The equation of state of the Hubbard model on the square lattice with flux π

Spin-½ electrons move on an infinite two-dimensional lattice with sites A and B in each cell. Each cell's bonds, with the far end's cell offset in brackets, are of two types:
  α: A–B, B–A(1,0), with t = 1
  β: A–A(0,1), with t = 1; B–B(0,1), with t = −1
Each site has four bonds.

  H = −Σ_bonds t T_ij + Σ_sites U d_i,

with T_ij = Σ_σ (c†_iσ c_jσ + h.c.), n_i = n_i↑ + n_i↓ and d_i = n_i↑ n_i↓. Here U = 1. Let e(n) be the ground-state energy per site at n electrons per site. What do bounds on it prove about the chemical potential, the charge gap at n = 1 and phase separation?

Bounds are rounded outwards (lower ones down, upper ones up), and the lines' intercepts down; a tiny safety margin can shift even round values. Percentages come from the printed numbers.

Lower bounds come from Anderson's argument. In a symmetry-averaged state equivalent terms have equal means, so one cell of H − μ Σ n_i has the same mean as any cluster operator h with the same total coefficient for each type of term. That mean is at least the lowest level of h over all particle numbers. All sites are equivalent. Symmetries may change signs of c, so within a type a hopping on a bond of opposite t counts with a minus sign. The coefficients are optimized on the sites A00 B00 B01 A10, and then on B00 A01 B01 A02 B02 B03 A11 A12, there with T_ij and S_i·S_j allowed on further pairs (S_i the spin at i), in 4 s a point. Sites are named by position, so B10 is site B of cell (1,0). Upper bounds are from mean-field states or strips in matrix-product states of bond dimension up to 64. The gap between the two is given relative to the energy that the upper bound gains over uncorrelated sites, filled at random so as to minimize just the on-site terms.

At n = 1, with sites numbered from 1 as listed, the coefficients on four sites, at μ = 0.5, round to
  h = −2(T_12 + T_24)/2 + 2 T_23 + 2 d_2 − n_2.
With 0, 1, 2, … electrons the lowest levels are about 0.00, −3.00, −5.424, −5.424, −5.424, −5.424, −5.424, −3.00, 0.00. The proved minimum gives e ≥ [−5.4245 + 0.5 × 2]/2 ≥ −2.213.

The table's other lower bounds, including all those on 8 sites, come from separate certificates that are not shown. Unless stated otherwise, what follows uses the better lower bound in each row. Each certificate holds at every density, as a line of slope μ below e(n).
n | lower bound, 4 sites | lower bound, 8 sites | upper bound | uncorrelated sites | gap | the better bound's line
1/4 | −1.001 | −0.708 | −0.626 | 0 | 13% | −0.001 − 2.828n
1/2 | −1.942 | −1.364 | −1.116 | 0 | 22% | −0.09 − 2.548n
3/4 | −2.234 | −1.787 | −1.497 | 0 | 19% | −1.53 − 0.343n
1 | −2.213 | −1.764 | −1.666 | 0 | 5.9% | −2.264 + 0.5n
5/4 | −1.984 | −1.537 | −1.247 | 0.250 | 19% | −3.216 + 1.343n
Exactly, e(0) = 0 and e(2) = 1.

Since e is convex, its slopes on either side of n lie between those of any chords to a lower and a higher density. The best chords give:
  n = 1/4: μ ≥ (−0.708 − 0)/0.25 ≥ −2.84 and μ ≤ (−1.116 + 0.708)/0.25 ≤ −1.63
  n = 1/2: μ ≥ (−1.364 − 0)/0.5 ≥ −2.73 and μ ≤ (−1.666 + 1.364)/0.5 ≤ −0.60
  n = 3/4: μ ≥ (−1.787 + 0.626)/0.5 ≥ −2.33 and μ ≤ (−1.666 + 1.787)/0.25 ≤ 0.49
  n = 1: μ ≥ (−1.764 + 1.497)/0.25 ≥ −1.07 and μ ≤ (−1.247 + 1.764)/0.25 ≤ 2.07
  n = 5/4: μ ≥ (−1.537 + 1.666)/0.25 ≥ 0.51 and μ ≤ (1 + 1.537)/0.75 ≤ 3.39
The charge gap at n = 1, the jump of the slope, is at most 2.07 + 1.07 = 3.14. Chords cannot show that it is positive.

If two densities coexist, e is linear between them. That rules out these pairs, and any that enclose them:
  0 and 3/4: mixed with weights 2/3 and 1/3, they have energy at least −0.596, but e(1/4) ≤ −0.626;
  1/4 and 1: mixed with weights 1/3 and 2/3, they have energy at least −1.412, but e(3/4) ≤ −1.497;
  3/4 and 5/4: mixed with weights 1/2 and 1/2, they have energy at least −1.662, but e(1) ≤ −1.666;
  1 and 2: mixed with weights 3/4 and 1/4, they have energy at least −1.073, but e(5/4) ≤ −1.247.

At a given μ the density minimizes e − μn. A line a + sn and a trial value Φ of e − μn then require a + (s − μ)n ≤ Φ.
  At μ = −2 the state with n = 1/4 reaches −0.126, so n ≥ (−0.126 + 0.001)/(−2.828 + 2) ≥ 0.15 and n ≤ (−0.126 + 1.530)/(−0.343 + 2) ≤ 0.85.
  At μ = −1 the state with n = 3/4 reaches −0.747, so n ≥ (−0.747 + 0.090)/(−2.548 + 1) ≥ 0.42 and n ≤ (−0.747 + 2.264)/(0.5 + 1) ≤ 1.02.
  At μ = −0.5 the state with n = 1 reaches −1.166, so n ≥ (−1.166 + 0.090)/(−2.548 + 0.5) ≥ 0.52 and n ≤ (−1.166 + 2.264)/(0.5 + 0.5) ≤ 1.10.
  At μ = 0.5 the state with n = 1 reaches −2.166, so n ≥ (−2.166 + 1.530)/(−0.343 − 0.5) ≥ 0.75 and n ≤ (−2.166 + 3.216)/(1.343 − 0.5) ≤ 1.25.